A particle in a floor plan of 14 rectangles

· · A B · ·
· · C D · ·
E F G H I J
K L M · · ·
· · N · · ·

The columns are 2, 2, 2, 3, 1 and 1 wide, and the rows, from the top, 2, 2, 2, 3 and 2 high. Bound the lowest eigenvalue λ of the continuum −∇² in the lettered region, with ψ = 0 on its walls. How much does λ rise when one rectangle is removed?

Bounds, including those on each rise, are rounded outwards (lower ones down, upper ones up). Gaps and rises come from the printed bounds.

Enlarging the region lowers λ, so the enclosing 11×11 box gives λ ≥ π²(1/121 + 1/121) ≥ 0.1631. Rounding it into a disc of the same area 64 also lowers it (Faber–Krahn), so λ ≥ 2.4048²π/64 ≥ 0.2838. Along a wall-to-wall chord of length ℓ, the kinetic energy is at least π²/ℓ² per unit probability. Summed over the axis-parallel chords through a point, 1/ℓ² is 1/121 + 1/121 = 2/121 in G; 1/121 + 1/36 = 157/4356 in H and M; 1/121 + 1/25 = 146/3025 in A, C, E and F; 1/36 + 1/25 = 61/900 in B, D, K and L; 1/121 + 1/4 = 125/484 in I, J and N. So λ ≥ 2π²/121 ≥ 0.1631.

The inscribed 5×6 rectangle ABCDGH gives λ ≤ 61π²/900 ≤ 0.6690. A better trial state mixes the normalized ground states of four rectangles, each extended by zero: u₁ on ABCDGH (5×6, level 0.6690), u₂ on EFGKLM (6×5, level 0.6690), u₃ on ACGMN (2×11, level 2.549) and u₄ on EFGHIJ (11×2, level 2.549). Where they overlap, (∫uᵢuⱼ, ∫∇uᵢ·∇uⱼ) is (0.0195, −0.0401) for u₁u₂; (0.302, 0.144) for u₁u₃ and u₂u₄; (0.280, 0.1000) for u₁u₄ and u₂u₃; (0.284, 0.0464) for u₃u₄. These are rounded to the safe side, and ψ = 10u₁ + 10u₂ + u₃ + u₄ has ∫ψ² ≥ 229.748 and ∫|∇ψ|² ≤ 140.7308, so λ ≤ 0.6126.

Hersch's method gives each shared edge its own number p, and adds p∫ψ² over that edge to the energy on one side and −p∫ψ² on the other, which changes nothing in total. Each rectangle then separates into intervals with these Robin coefficients at their ends (∞ at walls), and λ is at least the lowest rectangle's level. The table gives each interval's two coefficients and its ground state, with rounded constants and coordinates measured within the rectangle, and adds up the exact levels, each rounded down.

rectangle | x ends: ground state | y ends: ground state | level ≥
A | (∞, −0.21): sin(0.623x) | (−0.41, ∞): sin(0.361(2−y)) | 0.387 + 0.130 = 0.517
B | (0.21, ∞): sin(0.631(3−x)) | (−0.42, ∞): sin(0.341(2−y)) | 0.397 + 0.116 = 0.513
C | (∞, −0.07): sin(0.738x) | (−0.26, 0.41): sinh(0.170(2−y) + 0.44) | 0.544 − 0.029 = 0.515
D | (0.07, ∞): sin(0.565(3−x)) | (0.06, 0.42): cos(0.445y − 0.13) | 0.318 + 0.198 = 0.516
E | (∞, −0.41): sin(0.361x) | (−0.21, ∞): sin(0.623(2−y)) | 0.130 + 0.387 = 0.517
F | (0.41, −0.26): sinh(0.170x + 0.44) | (−0.07, ∞): sin(0.738(2−y)) | −0.029 + 0.544 = 0.515
G | (0.26, 0.31): cos(0.509x − 0.47) | (0.31, 0.26): cos(0.509y − 0.55) | 0.259 + 0.259 = 0.518
H | (−0.31, 1.4): sinh(0.185(3−x) + 0.13) | (∞, −0.06): sin(0.745y) | −0.035 + 0.555 = 0.520
I | (−1.4, 1.57): sinh(1.39(1−x) + 1.4) | (∞, ∞): sin(πy/2) | −1.931 + 2.467 = 0.536
J | (−1.57, ∞): sinh(1.38(1−x)) | (∞, ∞): sin(πy/2) | −1.918 + 2.467 = 0.549
K | (∞, −0.42): sin(0.341x) | (∞, 0.21): sin(0.631y) | 0.116 + 0.397 = 0.513
L | (0.42, 0.06): cos(0.445x − 0.76) | (∞, 0.07): sin(0.565y) | 0.198 + 0.318 = 0.516
M | (−0.06, ∞): sin(0.745(2−x)) | (1.4, −0.31): sinh(0.185y + 0.13) | 0.555 − 0.035 = 0.520
N | (∞, ∞): sin(πx/2) | (∞, −1.4): sinh(1.39y) | 2.467 − 1.930 = 0.537

Hence λ ≥ 0.513, set by B and K. Subdividing tightens this. Each row below uses the optimal p on its grid for the lower bound, and Rayleigh–Ritz with piecewise biquadratic functions for the upper one. Graded parts grow as 1:3:5:… from both ends.

parts per side | numbers p | functions | lower | upper | gap/upper | time
1 | 17 | 35 | 0.517 | 0.585 | 12% | 6 ms
2 equal | 90 | 181 | 0.547 | 0.580 | 5.7% | 20 ms
4 equal | 404 | 809 | 0.563 | 0.578 | 2.6% | 40 ms
8 equal | 1704 | 3409 | 0.5705 | 0.5764 | 1.0% | 0.1 s
8 graded | 1704 | 3409 | 0.5725 | 0.5760 | 0.61% | 0.1 s
16 graded | 6992 | 13985 | 0.57490 | 0.57587 | 0.17% | 0.9 s

The certificate's 0.513 closes 78% of the gap between Faber–Krahn's 0.2838 and the upper bound 0.57587.

Removing a rectangle can only raise λ. The same method encloses the new level, here for six of the rectangles, favouring the well-occupied ones, beside the (uncertified) probability that each held before. Rises are measured from [0.57490, 0.57587].

removed | probability | lower | upper | rise
A | 2.1% | 0.6089 | 0.6105 | 5.7% to 6.2%
C | 9.7% | 0.6489 | 0.6495 | 12% to 13%
D | 18% | 0.6343 | 0.6353 | 10% to 11%
G, which cuts off EFKLMN | 15% | 0.8623 | 0.8642 | 49% to 51%
H, which cuts off IJ | 8.7% | 0.6481 | 0.6488 | 12% to 13%
J | <0.1% | 0.5744 | 0.5762 | at most 0.23%